Is Seidl's plan optimal for two electrons with a softened Coulomb repulsion?

On a continuous line, the unit cells from x = 0 to 10 have constant densities ρ = A 0.55, B 0.65, C 0.3, D 0.15, E 0.1, F 0.05, G 0.05, H 0.05, J 0.05, K 0.05. Pairs at distance d repel with w = 1/√(d² + 16). V is the least mean repulsion of any plan, a joint distribution of the 2 positions with density ρ.

Bounds on V are rounded outwards (lower ones down, upper ones up), and percentages come from the printed numbers. Numbers after “at least” are rounded down, and those after “within” up, as is the constant κ.

With ∫xρ = 4.85 and ∫x²ρ ≈ 22.07, the mean d² of a pair is at most 2(22.07 − 23.52/2) ≈ 20.6, which would need a fixed centre of mass. As w is falling and convex in d², V ≥ 0.165.

The running totals of ρ are 0.55, 1.2, 1.5, 1.65, 1.75, 1.8, 1.85, 1.9, 1.95, 2. Seidl's plan puts particles where they reach t and t + 1, for t uniform in (0, 1), moving linearly through
t | positions | repulsion, at the unrounded positions
0 | 0, 1.69 | 0.230
0.2 | 0.36, 2 | 0.231
0.5 | 0.91, 3 | 0.222
0.55 | 1, 3.33 | 0.216
0.65 | 1.15, 4 | 0.204
0.75 | 1.31, 5 | 0.184
0.8 | 1.38, 6 | 0.164
0.85 | 1.46, 7 | 0.146
0.9 | 1.54, 8 | 0.132
0.95 | 1.62, 9 | 0.119
1 | 1.69, 10 | 0.108
Integrating over t gives V ≤ 0.2007117. The plan would be optimal if w were convex in d, but w is concave below d ≈ 2.83. The tangent at d = 5.09 stays under w down to 0, and using it on that stretch makes w convex and gives V ≥ 0.1928925. The two differ because neighbours come within 1.64.

A plan on cell centres becomes a continuous one, with the same distances, when all particles slide together across their cells. This one gives V ≤ 0.2001:
probability | cells | d | repulsion, rounded
0.25 | AC | 2 | 0.2236
0.15 | AD | 3 | 0.2000
0.1 | AE | 4 | 0.1768
0.05 | AF | 5 | 0.1562
0.2 | BB | 0 | 0.2500
0.05 | BC | 1 | 0.2425
0.05 | BG | 5 | 0.1562
0.05 | BH | 6 | 0.1387
0.05 | BJ | 7 | 0.1240
0.05 | BK | 8 | 0.1118

For a lower bound, take any plan and round each coordinate up or down at random, independently and without bias, to a mesh of spacing h. That adds a variance of h²/6 on average, so if w″ ≤ κ the repulsion rises by at most κh²/6 for each pair. Here w″ peaks at d² = 24, and κ = 0.00317 suffices. Whatever the plan, each cell's weight goes equally to its ends, giving node occupations m. So for any potential u on the nodes, the rounded plan costs at least the mesh bound, Σmu + min(repulsion − Σu), minimized over all their configurations. For h = 1, with an optimal u rounded:
x = 0, 1, 2, 3, 4, 5, 6, 7, 8, 9, 10: m = 0.275, 0.6, 0.475, 0.225, 0.125, 0.075, 0.05, 0.05, 0.05, 0.05, 0.025; u = 0.1103, 0.1335, 0.141, 0.1217, 0.0985, 0.0752, 0.0546, 0.0371, 0.0225, 0.0103, 0
Rounded down, Σmu is 0.22896 and the minimum is −0.03203, with particles at 0 and 4.

Finer meshes, with upper bounds from sliding plans across cells of side h (the best of which stands for V in gap/V), give
h | nodes | mesh bound | κh²/6, rounded up | V ≥ | V ≤ | gap/V | time
1 | 11 | 0.1969 | 0.0006 | 0.1963 | 0.2001 | 1.9% | 0.01 s
1/2 | 21 | 0.19794 | 0.00014 | 0.19780 | 0.19870 | 0.45% | <0.01 s
1/4 | 41 | 0.198174 | 0.000034 | 0.198140 | 0.198368 | 0.12% | 0.01 s
1/8 | 81 | 0.198232 | 0.000009 | 0.198223 | 0.198280 | 0.029% | 0.02 s
1/16 | 161 | 0.1982509 | 0.0000021 | 0.1982488 | 0.1982629 | 0.0071% | 0.06 s
1/32 | 321 | 0.1982552 | 0.0000006 | 0.1982546 | 0.1982583 | 0.0019% | 0.2 s

In the finest mesh plan, particles can coincide, and the centre of mass has variance 1.4, against 1.9 in Seidl's. A particle's mean distance to its nearest neighbour, by its cell, is (uncertified)
cell | A | B | C | D | E | F | G | H | J | K
Seidl's plan | 1.82 | 3.72 | 1.86 | 2.46 | 3.27 | 4.15 | 5.08 | 6.00 | 6.92 | 7.85
mesh plan | 3.18 | 2.16 | 1.83 | 3.23 | 3.91 | 4.69 | 5.52 | 6.39 | 7.28 | 8.18

The best of these bounds are 0.1982546 ≤ V ≤ 0.1982583, so Seidl's plan is too high by at least 1.2%. Changing the range in w = 1/√(d² + s), and taking the better of the mesh h = 1/16 and the bounds from Seidl's plan:
s | V ≥ | V ≤ | Seidl's plan | which is
1 | 0.3744 | 0.3745 | 0.3745 | optimal, as the tangent at d = 1.28 leaves w unchanged at all its distances
6.25 | 0.268751 | 0.268802 | 0.269679 | too high by at least 0.32%
42.25 | 0.1359 | 0.1360 | 0.1379 | too high by at least 1.3%
144 | 0.079378 | 0.079380 | 0.080090 | too high by at least 0.89%